Slowest relaxation of a stirred mixture of 4 species

N particles react by
A + C ⇌ 2B, k = 8 forward, 6 back
A + D ⇌ 2B, k = 2 forward, 1 back
B + C ⇌ B + D, k = 2 forward, 3 back
2C ⇌ C + D, k = 6 forward, 9 back
2C ⇌ 2D, k = 4 forward, 9 back
at rates k·nn′/N, or k·n(n − 1)/N for like reactants. Bound the master equation's least nonzero decay rate Δ, over all compositions, as N → ∞.

All bounds are rounded outwards (lower ones down, upper ones up).

Write dp/dt = −Hp/N. Detailed balance holds at A:B:C:D = 1:2:3:2, so H is similar to a sum of positive terms hᵢⱼ, one for each pair of particles. It conserves n(B) + 2n(C) + 2n(D). Two particles: H = [[8,0,−12], [0,2,−2], [−8,−2,14]] on AC,AD,BB; H = [[2,−3], [−2,3]] on BC,BD; H = [[20,−9,−18], [−12,9,0], [−8,0,18]] on CC,CD,DD; and H = 0 on any other pair. So a pair term has norm at most 33.612.

Upper bounds. The fractions obey a′ = −8ac − 2ad + 7b², b′ = 16ac + 4ad − 14b², c′ = −8ac + 6b² − 2bc + 3bd − 14c² + 9cd + 18d², d′ = −2ad + b² + 2bc − 3bd + 14c² − 9cd − 18d². Near an equilibrium, linear observables are eigenfunctions up to an error of order 1/√N, so each nonzero eigenvalue x of the linearized dynamics is at least Δ. Among the species present, its matrix is minus the Jacobian. For absent species it is instead minus the rate matrix of one such particle in that background, which counts as lost when a reaction leaves two of them. A search for equilibria with low x gave these examples. By composition A:B:C:D,
1:0:0:0 has [[0,0,0,0], [0,0,0,0], [0,0,8,0], [0,0,0,2]], x²(x − 2)(x − 8) = 0, so Δ ≤ 2.
0:0:3:2 has [[28,0,0,0], [0,0,0,0], [0,0,66,−99], [0,0,−66,99]]/5, x²(5x − 28)(x − 33) = 0, so Δ ≤ 28/5.
36:12:3:2 has [[28,−168,288,72], [−56,336,−576,−144], [24,−144,378,−135], [4,−24,−90,207]]/53, x²(2809x² − 50297x + 185436) = 0, so Δ ≤ 5.193.
1:2:3:2 has [[28,−28,8,2], [−56,56,−16,−4], [24,−24,78,−105], [4,−4,−70,107]]/8, x²(8x² − 269x + 1992) = 0, so Δ ≤ 11.02.
1:4:12:8 has [[112,−56,8,2], [−224,112,−16,−4], [96,−48,280,−408], [16,−8,−272,410]]/25, x²(625x² − 22850x + 156784) = 0, so Δ ≤ 9.153.

Lower bounds. H² sums products of pair terms that coincide (≥ 0), share one particle (T) or are disjoint (R ≥ 0). If T + tR ≥ κH for n particles and some fixed t, averaging over the n-subsets of N particles gives T + tR(n − 3)/(N − 3) ≥ κH(N − 2)/(n − 2). For large N the left side is at most H², so Δ ≥ κ/(n − 2). For n = 3, κ is the least generalized eigenvalue away from the zero mode. On the classes of connected states on which H acts:
AAC,AAD,ABB: H = [[16,0,−12], [0,4,−2], [−16,−4,14]], T = [[128,0,−96], [0,8,−4], [−128,−8,100]], (κ − 2)(κ − 8) = 0, κ = 2
ABC,ABD,BBB: H = [[10,−3,−36], [−2,5,−6], [−8,−2,42]], T = [[224,18,−1062], [12,20,−114], [−236,−38,1176]], 11κ² − 348κ + 1066 = 0, κ = 3.437
ACC,ACD,ADD,BBC,BBD: H = [[36,−9,−18,−12,0], [−12,19,0,−2,−12], [−8,0,22,0,−2], [−16,−2,0,18,−6], [0,−8,−4,−4,20]], T = [[768,−234,−360,−366,216], [−312,212,0,150,−192], [−160,0,152,104,−52], [−488,150,312,228,−174], [192,−128,−104,−116,202]], 434κ⁴ − 16929κ³ + 159808κ² − 251302κ − 1157944 = 0, κ = −1.883
BCC,BCD,BDD: H = [[24,−12,−18], [−16,14,−6], [−8,−2,24]], T = [[240,−144,−108], [−192,186,−126], [−48,−42,234]], 3κ² − 67κ + 354 = 0, κ = (67 − √241)/6
CCC,CCD,CDD,DDD: H = [[60,−18,−18,0], [−36,38,−18,−54], [−24,−12,36,0], [0,−8,0,54]], T = [[2724,−1026,−720,972], [−2052,1710,−378,−2916], [−960,−252,1098,0], [288,−432,0,1944]], 8κ³ − 887κ² + 31347κ − 356940 = 0, κ = 26.73
That proves nothing.
For n = 4, t = 1, κ is the least generalized eigenvalue away from the zero mode. On the worst classes of connected states on which H acts:
AAAC,AAAD,AABB: H = [[24,0,−12], [0,6,−2], [−24,−6,14]], T + R = [[384,0,−192], [0,24,−8], [−384,−24,200]], (κ − 4)(κ − 16) = 0, κ = 4
AABC,AABD,ABBB: H = [[18,−3,−36], [−2,7,−6], [−16,−4,42]], T + R = [[576,36,−1350], [24,48,−126], [−600,−84,1476]], 5κ² − 210κ + 1116 = 0, κ = (105 − 33√5)/5
AACC,AACD,AADD,ABBC,ABBD,BBBB: H = [[52,−9,−18,−12,0,0], [−12,29,0,−2,−12,0], [−8,0,26,0,−2,0], [−32,−4,0,26,−6,−72], [0,−16,−8,−4,22,−12], [0,0,0,−8,−2,84]], T + R = [[2048,−468,−720,−654,216,864], [−624,624,0,114,−336,288], [−320,0,336,104,−64,24], [−1744,228,624,1192,−90,−6264], [384,−448,−256,−60,406,−792], [256,64,16,−696,−132,5880]], κ = 2.224
ACCC,ACCD,ACDD,ADDD,BBCC,BBCD,BBDD: H = [[84,−18,−18,0,−12,0,0], [−36,56,−18,−54,−2,−12,0], [−24,−12,48,0,0,−2,−12], [0,−8,0,60,0,0,−2], [−24,−2,0,0,42,−15,−18], [0,−16,−4,0,−20,33,−12], [0,0,−8,−6,−8,−4,44]], T + R = [[5988,−1782,−1368,972,−1212,432,432], [−3564,3270,−918,−4212,508,−738,504], [−1824,−612,2034,0,448,62,−816], [288,−624,0,2616,32,104,−176], [−2424,508,672,216,1512,−738,−684], [1152,−984,124,936,−984,1102,−672], [384,224,−544,−528,−304,−224,1412]], κ = 8.052
So Δ ≥ 1.11.

Lower bounds on Δ as n grows. Knabe's version uses only the n-particle gap ε and the pair term's norm, and the other columns are κ/(n − 2):
n | largest matrix | gap ε of H ≥ | Knabe (ε − 33.612)/(n − 2) | t = 0 | t = 1 | t = 100 | seconds
3 | 5 | 4.958 | none | fails (≈ −1.9) | fails (≈ −1.9) | fails (≈ −1.9) | 0.02
4 | 7 | 7.167 | none | 0.415 | 1.11 | 2 | 0.07
5 | 9 | 9.308 | none | 1.35 | 2 | 2 | 0.08
7 | 15 | 13.48 | none | 2 | 2 | 2 | 0.1
10 | 26 | 19.62 | none | 2 | 2 | 2 | 0.2
15 | 51 | 29.74 | none | 2 | 2 | 2 | 0.8
25 | 126 | 49.84 | 0.705 | 2 | 2 | 2 | 11

So Δ = 2 exactly. A worst state (uncertified) at n = 25, t = 100 has mean composition 96:<1:≈0:4%, against 100:0:0:0% for the best equilibrium above.